The saturation field of the spin-½ Heisenberg dimer–plaquette chain

Each cell n ∈ ℤ has spins aₙ, bₙ, cₙ and dₙ of length ½ (ħ = 1), and

H = H₀ − h Sᶻ_total, with H₀ = Σₙ [aₙ·bₙ + aₙ·cₙ + bₙ·dₙ + cₙ·dₙ + 2 bₙ·cₙ − 0.5 dₙ·aₙ₊₁].

Bracket h_sat, the least h at which the polarized state is a ground state.

Upper bounds are rounded up, after adding a tiny safety margin.

The polarized state has ⟨H₀⟩ = 4 × 1/4 + 2 × 1/4 − 0.5 × 1/4 = 1.375 per cell. A magnon (one spin lowered by a step) of momentum k costs an eigenvalue of h + T, where the Hermitian matrix T has

T_aa = −0.75, T_bb = −2, T_cc = −2, T_dd = −0.75, T_ab = 0.5, T_ac = 0.5, T_ad = −0.25 e^(−ik), T_bc = 1, T_bd = 0.5, T_cd = 0.5.

With u = cos k, det(h + T) = (h − 3)(h³ − 2.5h² + h − 0.25u + 0.25). The largest root in h is the same at every k (a flat band). Below it a magnon lowers the energy, so h_sat ≥ h₁ = 3.

For each spin let ν = ½ − Sᶻ and β = S⁺. Then, summing the quadratic form over sites, H = const + β†(h + T)β + V, with

V = Σₙ [ν(aₙ)ν(bₙ) + ν(aₙ)ν(cₙ) + ν(bₙ)ν(dₙ) + ν(cₙ)ν(dₙ) + 2 ν(bₙ)ν(cₙ) − 0.5 ν(dₙ)ν(aₙ₊₁)].

Magnons attract through ν(dₙ)ν(aₙ₊₁), so h₁ might not suffice.

From above, H is the sum of the translates of

K = a₁·b₁ + a₁·c₁ + b₁·d₁ + c₁·d₁ + 2 b₁·c₁ − (1/2) d₁·a₂ − h[(1/2) (aᶻ₁ + aᶻ₂) + bᶻ₁ + cᶻ₁ + dᶻ₁],

whose polarized state lies below all its states with 1, 2, 3 and 4 magnons beyond h ≈ 3.00000, 2.000, 1.415 and 1.000 respectively (no larger number needs more than the highest of these), so h_sat ≤ 3.00001.

So 3 ≤ h_sat ≤ 3.00001, which is within 0.00001 of h₁.

With coupling g on dₙ·aₙ₊₁, the cluster a₁…c₂ confirms each h₁ as h_sat to 0.00001:

g | h₁ | reached at
each of −0.25, −0.75, −1, −1.5 and −2 | 3 | every k